Raising a lower bound with cutting planes, one fixed square at a time: two Al–H σ bonds and one empty orbital of alane with its Al–H4 bond stretched to 3.25 Å

Alane (AlH₃, SMILES [AlH3]), with its Al–H4 bond stretched from 1.55 to 3.25 Å. Bond lengths in Å: Al–H3 1.55. We keep 4 electrons in 5 atom-centred combinations of RHF/6-31G orbitals, and freeze the other 12. They are 1 = sp(Al→H3), 2 = s(H3), 3 = sp(Al→H4), 4 = s(H4), 5 = p(Al).

Let a_p and b_p remove an up and a down electron from orbital p, and E_pq = a_p†a_q + b_p†b_q. Then H = Σ h_pq E_pq + ½ Σ (pq|rs) (E_pq E_rs − δ_qr E_ps) is defined by these rounded integrals, with h_pq = h_qp and (pq|rs) = (qp|rs) = (rs|pq). Any others are set to zero. That can drop small repulsion integrals, apart from their mean field, which we add to h. With that and the rounding, this H is only a model of the active space. Energies are in millihartree.
h11 = −1007, h22 = −1219, h33 = −971, h44 = −956, h55 = −904, h12 = −285, h13 = −107, h14 = 8, h23 = 35, h24 = 1, h34 = −38
(11|11) = 390, (11|22) = 360, (11|33) = 295, (11|44) = 154, (11|55) = 308, (22|22) = 804, (22|33) = 234, (22|44) = 129, (22|55) = 252, (33|33) = 341, (33|44) = 213, (33|55) = 279, (44|44) = 597, (44|55) = 156, (55|55) = 312
(12|12) = 11, (13|13) = 35, (14|14) = 2, (15|15) = 44, (23|23) = 4, (25|25) = 2, (34|34) = 6, (35|35) = 26
(11|12) = 18, (11|13) = 18, (11|23) = −7, (11|34) = −15, (22|12) = 3, (22|13) = 5, (22|14) = 3, (22|23) = −24, (22|24) = −6, (22|34) = −13, (33|13) = 24, (33|14) = −5, (33|23) = 4, (33|34) = −5, (44|12) = −4, (44|13) = 10, (44|14) = −5, (44|23) = 4, (44|34) = −7, (55|12) = 4, (55|13) = 10, (55|34) = −8
(12|23) = −2, (13|14) = −6, (13|23) = −2, (15|25) = 2, (15|35) = 14, (15|45) = 2

E₀ is the lowest energy of this finite-basis H for 4 electrons with total spin 0. ⟨H⟩ is linear in the moments γ_pq = ⟨E_pq⟩ and Γ(pq|rs) = ⟨E_pq E_rs⟩ − δ_qr γ_ps, the spin-free one- and two-electron reduced density matrices (RDMs). As H is real, we can take the state to be real, with γ_pq = γ_qp and Γ(pq|rs) = Γ(rs|pq) = Γ(qp|sr). Minimizing ⟨H⟩ over all values of the moments that meet a chosen set of necessary conditions is a semidefinite program, and gives a lower bound (the variational 2-RDM method, or bootstrap).

Our operators are the excitations E_pq, the triplet excitations M_pq = √6 b_p†a_q, the singlet pairs S_pq = b_q a_p + b_p a_q, the triplet pairs T_pq = √6 a_q a_p, the hole pairs S† and T†, and c_p = √2 a_p and c†. The square roots only clear fractions. Averaging a state over all directions of its spin leaves γ and Γ unchanged, so we always do so, for trial states too. Then γ and Γ determine the averages of our operators' products. Normal ordering gives
⟨S_pq†S_rs⟩ = Γ(pr|qs) + Γ(ps|qr)
⟨T_pq†T_rs⟩ = Γ(pr|qs) − Γ(ps|qr)
For holes, add 2δ_pq w_rs + 2δ_rs w_pq − δ_ps w_rq − δ_rq w_ps to each Γ(pq|rs), where w = δ − γ.

The N-representability conditions that we impose are:
- Sum rules, two for the number of electrons and one for the total spin: Σ γ_pp = 4, Σ_r Γ(pq|rr) = 3γ_pq and Σ_r Γ(pr|rq) = 0.
- Box bounds: 0 ≤ γ_pp ≤ 2, 0 ≤ Γ(pp|qq) ≤ 4, and any other γ is within ±1 and Γ within ±2.
- ⟨A†A⟩ ≥ 0 for each single operator A above.
- The square O†O has ⟨O†O⟩ ≥ 0 for every real combination O of the operators in a chosen basis, so that their moment matrix ⟨A†B⟩ is positive semidefinite. It has a block for each type of operator, and the constant 1 counts as type E. Complete blocks give the P (S, T), Q (S†, T†) and G (E, M) conditions.

This H is small enough to diagonalize, so we do that first. To make a trial state, we take the main kets of the exact lowest state, and optimize and round their amplitudes. This trial state, which we don't normalize, gives an upper bound. In its kets, pq creates the singlet pair a_p†b_q† + a_q†b_p†, and pp creates a_p†b_p†.
ψ = 100|12 34⟩ + 93|22 34⟩ + 70|11 34⟩ + 60|12 44⟩ + 54|22 44⟩ + 44|11 44⟩ + 32|12 33⟩ + 31|22 33⟩ + 22|11 33⟩ − 20|11 24⟩ + 16|14 22⟩ − 12|24 33⟩ + 8|23 44⟩ + 7|24 55⟩ − 5|14 33⟩ − 4|11 23⟩ − 4|34 55⟩ + 3|13 22⟩ + 3|13 44⟩ + 3|14 55⟩ − 3|44 55⟩ − 2|33 44⟩
Its energy is U ≈ −3301.655, and its correlation energy, counted from the determinant of its most occupied natural orbitals, is 62. The orbitals hold 0.90, 1.11, 0.89, 1.10 and 0.00 electrons. By the gap we mean U minus the lower bound, and by a gain or loss a rise or fall of the lower bound. We also solve with complete blocks beforehand, and use that bound and E₀ to judge our progress and decide when to stop.

We start with these operators in the basis:
Complete blocks: E, M, T†
The bound is then −3312.75.

Instead of enlarging the basis, we now add cutting planes: single conditions ⟨O†O⟩ ≥ 0, in which O has up to 3 terms with fixed coefficients. The most violated cut on a few operators is the lowest eigenvector of their moment matrix at the minimizer. We also try 1 − θ times that matrix plus θ times the trial state's, which favours an O that nearly annihilates ψ. The eigenvectors are scaled and rounded to integers.

If the square averages to −v at the minimizer and to s in ψ, then moving the minimizer a fraction v/(v + s) of the way to ψ satisfies the cut. So its gain has the ceiling gap × v/(v + s). At each step we search all the operators, in the basis or not, for small sets that give a violated cut, and shortlist up to ten by cheap estimates that use ψ. We make their cuts for θ = 0, 0.5, 0.8 and 0.95, and discard any that the minimizer satisfies. We try the rest by solving again, and keep the best. Those that we show or work through are picked afterwards: the winner, and a random sample that favours cuts from the same set. Choices are made before rounding, and ties or very near ties are broken arbitrarily. Gains, losses and computed bounds follow from the rounded gaps, so a very small gain or loss shows as zero. Moments, matrix entries, weights and other diagnostics are each rounded from unrounded values, so they can disagree in the last digits, or show as zero when small. Numbers are computed in floating point unless they are called proved. Proved bounds are rounded outwards, and the windows between them come from the printed numbers, as do percentages. By the minimizer we mean the optimal moments, taken near their analytic centre if they aren't unique.

The dual solution is a certificate: it writes ⟨H⟩ as the bound plus nonnegative terms, such as weighted squares. A term's slack is its value in ψ, so the slacks add up to the gap and show where the bound, or ψ, falls short. In a tight certificate, an operator's square can therefore have a large weight only if the operator nearly annihilates ψ. A certificate's split into squares isn't unique, so squares that we quote in different places can come from different splits.

Step 1. The gap is 11.09. We try 19 cuts, and show 8.
Slack in each block or other part of the certificate, leaving out any that rounds to zero: E 5.5, M 5.6.
Terms with most slack, taking at most one from each block: the square of M13 + 0.99 M23 + 0.76 M21 − 0.46 M22 + … with weight 11 has 1.8; the square of E22 − 0.73 E13 + 0.56 E44 − 1.37 + … with weight 49 has 1.6.
The minimizer has Γ(35|35) = −0.13 (0.00 in ψ; coefficient 26 in ⟨H⟩, counting every term with this moment) and Γ(13|13) = −0.10 (0.01 in ψ; coefficient 35 in ⟨H⟩). For A = S33, B = S55 and C = S11,
⟨A†A⟩ = 2Γ(33|33) = 0.18
⟨A†B⟩ = 2Γ(35|35) = −0.27, ⟨B†B⟩ = 2Γ(55|55) = 0.021
⟨A†C⟩ = 2Γ(13|13) = −0.20, ⟨B†C⟩ = 2Γ(15|15) = −0.24, ⟨C†C⟩ = 2Γ(11|11) = 0.55
In ψ, these entries are 0.18; −0.009, 0.0074; 0.02, −0.046, 0.62.
θ | O | ⟨O†O⟩ | in ψ | ceiling | gain
0 | 2A + 2B + C | −2.6 | 1.2 | 7.6 | 2.66
0.5 | 3B + 2A + C | −4.0 | 1.1 | 8.7 | 2.90
0.8 | 5B + 2A + C | −6.8 | 1.0 | 9.7 | 2.99
0.95 | 9B + C + A | −7.1 | 0.45 | 10.4 | 2.58
0.5 | 4 S55 + S11 | −1.0 | 0.37 | 8.1 | 1.34
0 | 2 S33 + 2 S55 + S22 | −2.5 | 1.5 | 6.9 | 2.22
0 | 3 S55 + 2 S33 | −2.3 | 0.68 | 8.6 | 1.65
0.8 | 6 T12 + T23 | −0.87 | 0.056 | 10.4 | 0.93
We keep the square of 5 S55 + 2 S33 + S11. Since S55 takes an electron from the nearly empty p(Al), it nearly annihilates ψ, and its square averages to only 0.0074 there.

Step 2. The gap is 8.10. We try 20 cuts, and show 7.
Terms with most slack: the square of M13 + 0.96 M23 + 0.68 M21 − 0.63 M22 + … with weight 11 has 1.5; the square of E13 − 0.83 E44 − 0.82 E22 + 1.38 + … with weight 20 has 1.3; the square of S55 + 0.4 S33 + 0.2 S11 with weight 14 has 0.5.
The minimizer has Γ(23|23) = −0.11 (−0.01 in ψ; coefficient 4 in ⟨H⟩). For A = S22, B = S12 and C = S33,
⟨A†A⟩ = 2Γ(22|22) = 0.9376
⟨A†B⟩ = 2Γ(12|22) = 1.071, ⟨B†B⟩ = Γ(11|22) + Γ(12|21) = 1.205
⟨A†C⟩ = 2Γ(23|23) = −0.223, ⟨B†C⟩ = 2Γ(13|23) = −0.016, ⟨C†C⟩ = 2Γ(33|33) = 0.19
In ψ, these entries are 1.026; 1.095, 1.180; −0.01, 0.00, 0.18.
θ | O | ⟨O†O⟩ | in ψ | ceiling | gain
0 | 4A − 3B + 3C | −3.2 | 2.1 | 4.9 | 0.92
0.5 | 6A − 5B + 3C | −6.2 | 2.0 | 6.1 | 1.28
0.8 | 8A − 7B + 2C | −6.8 | 1.2 | 6.9 | 1.64
0.95 | 11A − 10B + C | −6.1 | 1.2 | 6.8 | 1.70
0.95 | 11 S22 − 10 S12 | −1.7 | 1.3 | 4.6 | 0.31
0.5 | 5 T12 + T13 | −0.47 | 0.12 | 6.5 | 0.44
0 | 5 T12 + T23 | −0.55 | 0.051 | 7.4 | 0.82
We keep the square of 11 S22 − 10 S12 + S33. The operator S12 − 0.9 S22 takes an electron from the antibonding combination of sp(Al→H3) and s(H3), φ1 − 0.9φ2 (where φ_p is orbital p), which holds only 0.04 electrons. So its square averages to only 0.040 in ψ, against 1.2 for S12 alone.

Step 3. The gap is 6.40. We try 13 cuts, and show 7.
The minimizer has Γ(15|15) = −0.08 (−0.02 in ψ; coefficient 44 in ⟨H⟩). For A = S55, B = S11 and C = S12,
⟨A†A⟩ = 2Γ(55|55) = 0.018
⟨A†B⟩ = 2Γ(15|15) = −0.155, ⟨B†B⟩ = 2Γ(11|11) = 0.593
⟨A†C⟩ = 2Γ(15|25) = −0.144, ⟨B†C⟩ = 2Γ(11|12) = 0.836, ⟨C†C⟩ = Γ(11|22) + Γ(12|21) = 1.20
In ψ, these entries are 0.0074; −0.046, 0.6168; −0.0488, 0.8353, 1.18.
θ | O | ⟨O†O⟩ | in ψ | ceiling | gain
0 | 3A + 2B − C | −0.61 | 0.11 | 5.4 | 0.51
0.5 | 7A + 5B − 3C | −3.4 | 0.17 | 6.1 | 0.51
0.8 | 8A + 5B − 3C | −3.8 | 0.12 | 6.2 | 0.47
0.95 | 10A + 5B − 3C | −4.5 | 0.05 | 6.3 | 0.37
0.8 | 7 S22† + 5 S12† + 2 S44† | −4.2 | 0.71 | 5.5 | 0.13
0 | 5 T12 + T13 | −0.26 | 0.12 | 4.4 | 0.15
0.95 | 11 T12 + 2 T23 | −1.4 | 0.17 | 5.7 | 0.23
We keep the square of 7 S55 + 5 S11 − 3 S12. The operator S12 − 1.1 S11 takes an electron from the antibonding combination of s(H3) and sp(Al→H3), φ2 − 1.1φ1, which holds only 0.04 electrons. So its square averages to only 0.088 in ψ, against 1.2 for S12 alone.

Step 4. The gap is 5.89. We try 19 cuts, and show 5.
Terms with most slack: the square of E22 − 0.94 E13 − 0.7 E23 − 0.98 + … with weight 30 has 1.2; the square of M21 − 0.85 M22 + 0.82 M13 + 0.58 M23 + … with weight 13 has 1.0.
The minimizer has Γ(23|55) = −0.016 (−0.001 in ψ; coefficient 0 in ⟨H⟩) and Γ(25|53) = 0.008 (0.001 in ψ; coefficient 0 in ⟨H⟩). For A = T35 and B = T25,
⟨A†A⟩ = Γ(33|55) − Γ(35|53) = 0.00267
⟨A†B⟩ = Γ(23|55) − Γ(25|53) = −0.02403, ⟨B†B⟩ = Γ(22|55) − Γ(25|52) = 0.0269
In ψ, these entries are 0.00113; −0.00198, 0.0035.
θ | O | ⟨O†O⟩ | in ψ | ceiling | gain
0 | 2A + B | −0.059 | 0.0001 | 5.9 | 0.07
0.5 | 10 S44 − 6 S34 + S22 | −2.0 | 1.2 | 3.7 | 0.07
0.5 | 6 S22† + 4 S12† + S33† | −1.8 | 0.66 | 4.3 | 0.64
0 | 3 S22† + 2 S12† + 2 S44† | −1.6 | 0.66 | 4.2 | 0.12
0.8 | 2 T35 + T45 | −0.11 | 0.014 | 5.2 | 0.23
We keep the square of 6 S22† + 4 S12† + S33†. The operator S12† + 1.1 S22† puts an electron into the bonding combination of sp(Al→H3) and s(H3), φ1 + 1.1φ2, which already holds 1.97 electrons. So its square averages to only 0.064 in ψ, against 1.2 for S12† alone.

Step 5. The gap is 5.25. We try 13 cuts, and show 5.
The minimizer has Γ(12|21) = 0.574 (0.566 in ψ; coefficient 11 in ⟨H⟩) and Γ(13|22) = 0.183 (0.165 in ψ; coefficient 10 in ⟨H⟩). For A = T12 and B = T23,
⟨A†A⟩ = Γ(11|22) − Γ(12|21) = 0.0435
⟨A†B⟩ = Γ(12|23) − Γ(13|22) = −0.277, ⟨B†B⟩ = Γ(22|33) − Γ(23|32) = 1.43
In ψ, these entries are 0.04827; −0.2629, 1.473.
θ | O | ⟨O†O⟩ | in ψ | ceiling | gain
0 | 5A + B | −0.25 | 0.051 | 4.4 | 0.24
0.8 | 11A + 2B | −1.2 | 0.17 | 4.6 | 0.23
0 | 6 S11† + 5 S12† + 5 S44† | −4.2 | 4.9 | 2.42 | 0.03
0 | 3 S22† + 2 S12† + 2 S44† | −1.3 | 0.66 | 3.5 | 0.05
0.95 | 5 T12 + T13 | −0.20 | 0.12 | 3.3 | 0.11
We keep the square of 5 T12 + T23. To see why T12 and T23 go together, note that T12|11 24⟩ = T23|12 34⟩. These kets have amplitudes −20 and 100 in ψ, so they cancel in T12 + 0.2 T23. Its square averages to 0.0020 in ψ, against 0.048 for T12 alone.

Step 6. The gap is 5.01. We try 20 cuts, and show 7.
Slack by part: E 2.5, M 0.9, cuts 1.6.
The minimizer has Γ(34|55) = −0.021 (0.001 in ψ; coefficient −16 in ⟨H⟩) and Γ(35|54) = 0.015 (0.000 in ψ; coefficient 0 in ⟨H⟩). For A = T35 and B = T45,
⟨A†A⟩ = Γ(33|55) − Γ(35|53) = 0.002
⟨A†B⟩ = Γ(34|55) − Γ(35|54) = −0.036, ⟨B†B⟩ = Γ(44|55) − Γ(45|54) = 0.016
In ψ, these entries are 0.0011; 0.00085, 0.0059.
θ | O | ⟨O†O⟩ | in ψ | ceiling | gain
0 | A + B | −0.054 | 0.0087 | 4.3 | 0.15
0.8 | 2A + B | −0.12 | 0.014 | 4.5 | 0.18
0.95 | 3A + B | −0.18 | 0.021 | 4.5 | 0.17
0.8 | 11 S12 − 8 S22 − 5 S11 | −0.36 | 0.054 | 4.4 | 0.03
0.8 | 6 S55 + S13 | −0.034 | 0.12 | 1.11 | 0.00
0.5 | 8 S11† + 7 S12† + 4 S44† | −5.0 | 3.9 | 2.81 | 0.04
0.5 | 3 S22† + 2 S12† + S44† | −0.77 | 0.19 | 4.0 | 0.07
We keep the square of 2 T35 + T45. Since T45 takes an electron from the nearly empty p(Al), it nearly annihilates ψ, and its square averages to only 0.0059 there.

Step 7. The gap is 4.83. We try 18 cuts, and show 9.
The minimizer has Γ(24|24) = −0.07 (0.00 in ψ; coefficient 0 in ⟨H⟩). For A = S22†, B = S12† and C = S44†,
⟨A†A⟩ = 4 − 4γ22 + 2Γ(22|22) = 0.579
⟨A†B⟩ = −2γ12 + 2Γ(12|22) = −0.825, ⟨B†B⟩ = 2 − γ11 − γ22 + Γ(11|22) + Γ(12|21) = 1.184
⟨A†C⟩ = 2Γ(24|24) = −0.139, ⟨B†C⟩ = 2Γ(14|24) = −0.038, ⟨C†C⟩ = 4 − 4γ44 + 2Γ(44|44) = 0.18
In ψ, these entries are 0.5836; −0.8245, 1.1717; −0.002, −0.0036, 0.167.
θ | O | ⟨O†O⟩ | in ψ | ceiling | gain
0 | 3A + 2B + 2C | −1.2 | 0.66 | 3.1 | 0.05
0.5 | 3A + 2B + C | −0.76 | 0.19 | 3.9 | 0.07
0.8 | 7A + 5B + C | −1.9 | 0.28 | 4.2 | 0.08
0.95 | 10A + 7B + C | −2.7 | 0.42 | 4.2 | 0.07
0 | 5 S44 − 3 S34 + S11 | −0.76 | 0.58 | 2.74 | 0.04
0.5 | 4 S55 + S13 | −0.20 | 0.15 | 2.76 | 0.05
0.5 | 10 S44 − 6 S34 + S22 | −2.0 | 1.2 | 3.0 | 0.06
0.5 | 8 S11† + 7 S12† + 4 S44† | −4.5 | 3.9 | 2.59 | 0.03
0.95 | 3 T35 + 2 T25 | −0.15 | <0.001 | 4.8 | 0.06
We keep the square of 7 S22† + 5 S12† + S44†. The operator S22† + 0.9 S12† puts an electron into the bonding combination of s(H3) and sp(Al→H3), φ2 + 0.9φ1, which already holds 1.97 electrons. So its square averages to only 0.049 in ψ, against 0.58 for S22† alone.

Step 8. The gap is 4.75. We try 12 cuts, and show 6.
The minimizer has Γ(15|35) = −0.07 (−0.02 in ψ; coefficient 28 in ⟨H⟩). For A = S55 and B = S13,
⟨A†A⟩ = 2Γ(55|55) = 0.0307
⟨A†B⟩ = 2Γ(15|35) = −0.1304, ⟨B†B⟩ = Γ(11|33) + Γ(13|31) = 0.363
In ψ, these entries are 0.0074; −0.0444, 0.39.
θ | O | ⟨O†O⟩ | in ψ | ceiling | gain
0 | 3A + B | −0.14 | 0.19 | 2.02 | 0.04
0.5 | 4A + B | −0.19 | 0.15 | 2.65 | 0.04
0.8 | 6A + B | −0.10 | 0.12 | 2.16 | 0.00
0.5 | 4 S55 + 3 S13 − 2 S23 | −0.91 | 0.18 | 4.0 | 0.33
0.95 | 2 S35 + S25 | −0.022 | <0.0001 | 4.8 | 0.06
0.5 | 6 S55 + 5 S33 − 3 S44 | −2.6 | 0.26 | 4.3 | 0.01
We keep the square of 4 S55 + 3 S13 − 2 S23. The operator S23 − 1.1 S13 takes an electron from the antibonding combination of s(H3) and sp(Al→H3), φ2 − 1.1φ1, which holds only 0.04 electrons. So its square averages to only 0.026 in ψ, against 0.49 for S23 alone.

Step 9. The gap is 4.42. We try 12 cuts, and show 4.
The minimizer has Γ(15|15) = −0.06 (−0.02 in ψ; coefficient 44 in ⟨H⟩) and Γ(35|35) = −0.017 (−0.005 in ψ; coefficient 26 in ⟨H⟩). For A = S55, B = S11 and C = S33,
⟨A†A⟩ = 2Γ(55|55) = 0.0324
⟨A†B⟩ = 2Γ(15|15) = −0.125, ⟨B†B⟩ = 2Γ(11|11) = 0.62
⟨A†C⟩ = 2Γ(35|35) = −0.033, ⟨B†C⟩ = 2Γ(13|13) = −0.07, ⟨C†C⟩ = 2Γ(33|33) = 0.19
In ψ, these entries are 0.007; −0.046, 0.62; −0.009, 0.02, 0.18.
θ | O | ⟨O†O⟩ | in ψ | ceiling | gain
0 | 4A + B + C | −0.076 | 0.51 | 0.57 | 0.06
0.5 | 2 S35 + S25 | −0.016 | <0.0001 | 4.4 | 0.03
0.95 | 11 S55 + 7 S33 − 4 S44 | −4.0 | 0.46 | 4.0 | 0.00
0.95 | 3 T35 + 2 T25 | −0.088 | 0.0003 | 4.4 | 0.02
We keep the square of 4 S55 + S11 + S33.

Step 10. The gap is 4.36. We try 10 cuts, and show 6.
Terms with most slack: the square of E13 + 0.84 E23 + 0.64 E31 − 0.52 E32 + … with weight 21 has 0.8; the square of S55 + 0.25 S11 + 0.25 S33 with weight 20 has 0.6; the square of S22† + 0.67 S12† + 0.17 S33† with weight 25 has 0.5.
The minimizer has Γ(33|44) = 0.792 (0.805 in ψ) and Γ(24|43) = −0.186 (−0.162 in ψ; coefficient 0 in ⟨H⟩). For A = T34 and B = T24,
⟨A†A⟩ = Γ(33|44) − Γ(34|43) = 0.0147
⟨A†B⟩ = Γ(23|44) − Γ(24|43) = 0.1796, ⟨B†B⟩ = Γ(22|44) − Γ(24|42) = 1.79
In ψ, these entries are 0.0174; 0.1568, 1.81.
θ | O | ⟨O†O⟩ | in ψ | ceiling | gain
0 | 10A − B | −0.33 | 0.41 | 1.94 | 0.01
0.95 | 11A − B | −0.38 | 0.47 | 1.95 | 0.01
0 | 13 S11 − 9 S12 − 3 S23 | −0.62 | 0.67 | 2.10 | 0.05
0 | 2 S35 + S25 | −0.017 | <0.0001 | 4.4 | 0.03
0 | T15 + T45 | −0.014 | 0.0052 | 3.2 | 0.01
0.8 | 3 T35 + 2 T25 | −0.10 | <0.001 | 4.4 | 0.03
We keep the square of 13 S11 − 9 S12 − 3 S23. Note that S11|11 34⟩ = S12|12 34⟩. These kets have amplitudes 70 and 100 in ψ, so they cancel in S11 − 0.7 S12. Its square averages to 0.025 in ψ, against 0.62 for S11 alone.

Step 11. The gap is 4.31. We try 20 cuts, and show 6.
The minimizer has Γ(25|45) = −0.06 (−0.01 in ψ; coefficient 0 in ⟨H⟩) and Γ(15|15) = −0.055 (−0.023 in ψ; coefficient 44 in ⟨H⟩). For A = S55, B = S11 and C = S24,
⟨A†A⟩ = 2Γ(55|55) = 0.0306
⟨A†B⟩ = 2Γ(15|15) = −0.111, ⟨B†B⟩ = 2Γ(11|11) = 0.62
⟨A†C⟩ = 2Γ(25|45) = −0.122, ⟨B†C⟩ = 2Γ(12|14) = 0.028, ⟨C†C⟩ = Γ(22|44) + Γ(24|42) = 0.61
In ψ, these entries are 0.0074; −0.046, 0.62; −0.025, 0.03, 0.63.
θ | O | ⟨O†O⟩ | in ψ | ceiling | gain
0 | 6A + B + C | −0.41 | 0.72 | 1.56 | 0.03
0.5 | 8A + B + C | −0.48 | 0.65 | 1.83 | 0.03
0.95 | 25 S44 − 15 S34 + S11 | −5.2 | 2.0 | 3.1 | 0.03
0.8 | 5 S55 + 4 S33 − 2 S44 | −1.1 | 0.13 | 3.9 | 0.01
0.95 | 3 T15 + T45 | −0.020 | 0.0078 | 3.1 | 0.01
0.5 | 10 T34 − T24 | −0.48 | 0.41 | 2.32 | 0.02
We keep the square of 6 S55 + S11 + S24. Note that S55|34 55⟩ = S11|11 34⟩. These kets have amplitudes −4 and 70 in ψ, so they cancel in S55 + 0.057 S11. Its square averages to 0.0042 in ψ, against 0.0074 for S55 alone.

Steps 12 to 16, showing only what we keep:
step | gap | θ | O | ⟨O†O⟩ | in ψ | ceiling | gain
12 | 4.28 | 0.8 | 18 S44 − 11 S34 + S11 | −3.2 | 1.3 | 3.0 | 0.04
13 | 4.24 | 0 | 2 S15 + S45 | −0.022 | 0.0020 | 3.9 | 0.04
14 | 4.20 | 0 | 3 T35 + 2 T25 | −0.11 | <0.001 | 4.2 | 0.03
15 | 4.17 | 0.5 | 13 S55 + 3 S13 + S22 | −1.7 | 1.2 | 2.44 | 0.08
16 | 4.09 | 0 | 4 T35 − 2 T15 + T25 | −0.092 | 0.016 | 3.5 | 0.04

With 16 cuts, the bound is −3305.71 and the gap is 4.05. We stop here, because our limited search finds no candidate that gains much, though a wider one might. These are the cuts' weights in the final certificate, and what each is now worth:
step | gain when added | weight now | loss if removed now
1 | 2.99 | 0 | 0.00
2 | 1.70 | 0.25 | 0.58
3 | 0.51 | 0.12 | 0.17
4 | 0.64 | 0.66 | 0.59
5 | 0.24 | 1.4 | 0.12
6 | 0.18 | 4.1 | 0.38
7 | 0.08 | 0.031 | 0.03
8 | 0.33 | 0.12 | 0.01
9 | 0.06 | 1.5 | 0.14
10 | 0.05 | 0.21 | 0.09
11 | 0.03 | 0.076 | 0.02
12 | 0.04 | 0.021 | 0.04
13 | 0.04 | 3.7 | 0.06
14 | 0.03 | 0 | 0.00
15 | 0.08 | 0.12 | 0.12
16 | 0.04 | 0.60 | 0.04
Putting the cuts' terms into the basis instead (22 more operators), so that the solver can choose the coefficients, leaves a gap of 2.521.

Completing every block, which gives all of P, Q and G, would leave a gap of 1.634. Adding the T1 and T2 conditions as well, ⟨O†O + OO†⟩ ≥ 0 for every cubic O, would leave 0.169.

The sum-of-squares certificate for the conditions that we chose, rounded to rational numbers and verified in exact arithmetic, proves E₀ ≥ −3305.71.

With the trial state, we have proved −3305.71 ≤ E₀ ≤ −3301.65, a window of 4.06, or 6.5% of ψ's correlation energy. Our earlier diagonalization gave E₀ ≈ −3301.82, so the lower bound is off by 3.89 and the upper by 0.17.